The spectral gap from a supersymmetric partner

(a) On the line let W = x³ + (1/2)x|x| − x and H₋ = −d²/dx² + W² − W′. Bound the gap Δ above its ground state.
(b) As in (a), with W = x³ + x|x| − x.
(c) As in (a), with W = x³ + (3/2)x|x| − x.

Bounds are rounded outwards (lower ones down, upper ones up). Percentages come from the rounded numbers as printed.

(a) With Q = d/dx + W, H₋ = Q†Q annihilates the normalizable exp(−∫W). QQ† has the same spectrum without that zero, so Δ is the lowest level of H = QQ† = −d²/dx² + V, with V = W² + W′. V and its ground state are even, so only x > 0 is written. For x > 0, V = x⁶ + x⁵ − 7x⁴/4 − x³ + 4x² + x − 1.

The Bakry–Émery bound Δ ≥ inf 2W′ says nothing, as 2W′ = 6x² + 2x − 2 gets down to about −2.0.

For real w(x), integrating ‖ψ′ + wψ‖² by parts gives H = A†A + U, with A = d/dx + w and U = V + w′ − w² (w(0) = 0 leaves no boundary term). As A†A ≥ 0, Δ ≥ inf U, and a number lies under U if the difference can be written with no negative term.

With w = ax, U = x⁶ + x⁵ − 7x⁴/4 − x³ + (4 − a²)x² + x + a − 1, and inf U is largest near a = 2.04. For w = 51x/25,
  w′ = 51/25 and w² = 2601x²/625
  U = x⁶ + x⁵ − 7x⁴/4 − x³ − 101x²/625 + x + 26/25
  U − 26/25 = x⁶ + x⁵ − 7x⁴/4 − x³ − 101x²/625 + x = x(x − 9/10)²(x³ + 14x²/5 + 62x/25 + 10421/8750) + (22/4375)x(x − 53/20)² ≥ 0
so Δ ≥ 26/25 = 1.04.

With w = kx³ + bx² + ax, U = (1 − k²)x⁶ + (1 − 2bk)x⁵ − (2ak + b² + 7/4)x⁴ − (2ab + 1)x³ + (−a² + 3k + 4)x² + (2b + 1)x + a − 1, and inf U is largest near a = 2.29, b = −0.792 and k = 0.683. For w = 11x³/15 − 5x²/6 + 23x/10,
  w′ = 11x²/5 − 5x/3 + 23/10 and w² = 121x⁶/225 − 11x⁵/9 + 3661x⁴/900 − 23x³/6 + 529x²/100
  U = 104x⁶/225 + 20x⁵/9 − 1309x⁴/225 + 17x³/6 + 91x²/100 − 2x/3 + 13/10
  U − 121/100 = (x − 1/4)²[(x − 1)²(104x²/225 + 152x/45 + 101/150) + (x − 299/360)² + 2669/129600] + x/480 + 9/2560 ≥ 0
so Δ ≥ 121/100 = 1.21.

No orthogonality is needed for an upper bound on the partner. The state ψ = e^(−a²x²/2) has ⟨xⁿ⁺²⟩/⟨xⁿ⟩ = (n + 1)/(2a²) and ⟨x⟩ = 1/(√π·a), and kinetic energy a²/2. So ⟨H⟩ = a²/2 + 15/(8a⁶) + 2/(√π·a⁵) − 21/(16a⁴) − 1/(√π·a³) + 2/a² + 1/(√π·a) − 1, which has a minimum near a = 1.51, and a = 3/2 gives Δ ≤ 9/8 + 40/243 + 64/(243√π) − 7/27 − 8/(27√π) + 8/9 + 2/(3√π) − 1 < 1.277.

So 1.210 ≤ Δ ≤ 1.277, a gap of 5.3% of Δ itself. Numerically (uncertified) Δ ≈ 1.2626. On the same scale the lower bounds 1.040 and 1.210 miss it by 18% and 4.2%, and the upper by 1.1%.

(b) For x > 0, V = x⁶ + 2x⁵ − x⁴ − 2x³ + 4x² + 2x − 1.

The Bakry–Émery bound Δ ≥ inf 2W′ says nothing, as 2W′ = 6x² + 4x − 2 gets down to about −2.0.

With w = ax, U = x⁶ + 2x⁵ − x⁴ − 2x³ + (4 − a²)x² + 2x + a − 1, and inf U is largest near a = 2.38. For w = 47x/20,
  w′ = 47/20 and w² = 2209x²/400
  U = x⁶ + 2x⁵ − x⁴ − 2x³ − 609x²/400 + 2x + 27/20
  U − 27/20 = x⁶ + 2x⁵ − x⁴ − 2x³ − 609x²/400 + 2x = x(x − 5/6)²(x³ + 11x²/3 + 53x/12 + 76/27) + 206x²/2025 + 11x/243 ≥ 0
so Δ ≥ 27/20 = 1.35.

The state ψ = e^(−a²x²/2) has ⟨xⁿ⁺²⟩/⟨xⁿ⟩ = (n + 1)/(2a²) and ⟨x⟩ = 1/(√π·a), and kinetic energy a²/2. So ⟨H⟩ = a²/2 + 15/(8a⁶) + 4/(√π·a⁵) − 3/(4a⁴) − 2/(√π·a³) + 2/a² + 2/(√π·a) − 1, which has a minimum near a = 1.62, and a = 5/3 gives Δ ≤ 25/18 + 2187/25000 + 972/(3125√π) − 243/2500 − 54/(125√π) + 18/25 + 6/(5√π) − 1 < 1.71.

So 1.35 ≤ Δ ≤ 1.71, a gap of 21% of Δ itself. Numerically (uncertified) Δ ≈ 1.689. On the same scale the lower bound misses it by 20%, and the upper by 1.2%.

(c) For x > 0, V = x⁶ + 3x⁵ + x⁴/4 − 3x³ + 4x² + 3x − 1.

The Bakry–Émery bound Δ ≥ inf 2W′ says nothing, as 2W′ = 6x² + 6x − 2 gets down to about −2.0.

With w = ax, U = x⁶ + 3x⁵ + x⁴/4 − 3x³ + (4 − a²)x² + 3x + a − 1, and inf U is largest near a = 2.73. For w = 27x/10,
  w′ = 27/10 and w² = 729x²/100
  U = x⁶ + 3x⁵ + x⁴/4 − 3x³ − 329x²/100 + 3x + 17/10
  U − 17/10 = x⁶ + 3x⁵ + x⁴/4 − 3x³ − 329x²/100 + 3x = x(x − 4/5)²(x³ + 1135x²/256 + 421x/64 + 75/16) + 213x⁵/1280 + 201x⁴/1600 ≥ 0
so Δ ≥ 17/10 = 1.7.

With w = kx³ + bx² + ax, U = (1 − k²)x⁶ + (3 − 2bk)x⁵ + (−2ak − b² + 1/4)x⁴ − (2ab + 3)x³ + (−a² + 3k + 4)x² + (2b + 3)x + a − 1, and inf U is largest near a = 3.02, b = −1.21 and k = 1.00. For w = x³ − 123x²/100 + 151x/50,
  w′ = 3x² − 123x/50 + 151/50 and w² = x⁶ − 123x⁵/50 + 75529x⁴/10000 − 18573x³/2500 + 22801x²/2500
  U = 273x⁵/50 − 73029x⁴/10000 + 11073x³/2500 − 5301x²/2500 + 27x/50 + 101/50
  U − 1007/500 = (x − 3/5)²[(273/50)x(x − 13/189)² + 130103x/85050 + 1/60] + 19x⁴/90000 + 151x³/22500 ≥ 0
so Δ ≥ 1007/500 = 2.014.

The state ψ = e^(−a²x²/2) has ⟨xⁿ⁺²⟩/⟨xⁿ⟩ = (n + 1)/(2a²) and ⟨x⟩ = 1/(√π·a), and kinetic energy a²/2. So ⟨H⟩ = a²/2 + 15/(8a⁶) + 6/(√π·a⁵) + 3/(16a⁴) − 3/(√π·a³) + 2/a² + 3/(√π·a) − 1, which has a minimum near a = 1.72, and a = 7/4 gives Δ ≤ 49/32 + 7680/117649 + 6144/(16807√π) + 48/2401 − 192/(343√π) + 32/49 + 12/(7√π) − 1 < 2.128.

So 2.014 ≤ Δ ≤ 2.128, a gap of 5.4% of Δ itself. Numerically (uncertified) Δ ≈ 2.1117. On the same scale the lower bounds 1.700 and 2.014 miss it by 19% and 4.6%, and the upper by 0.77%.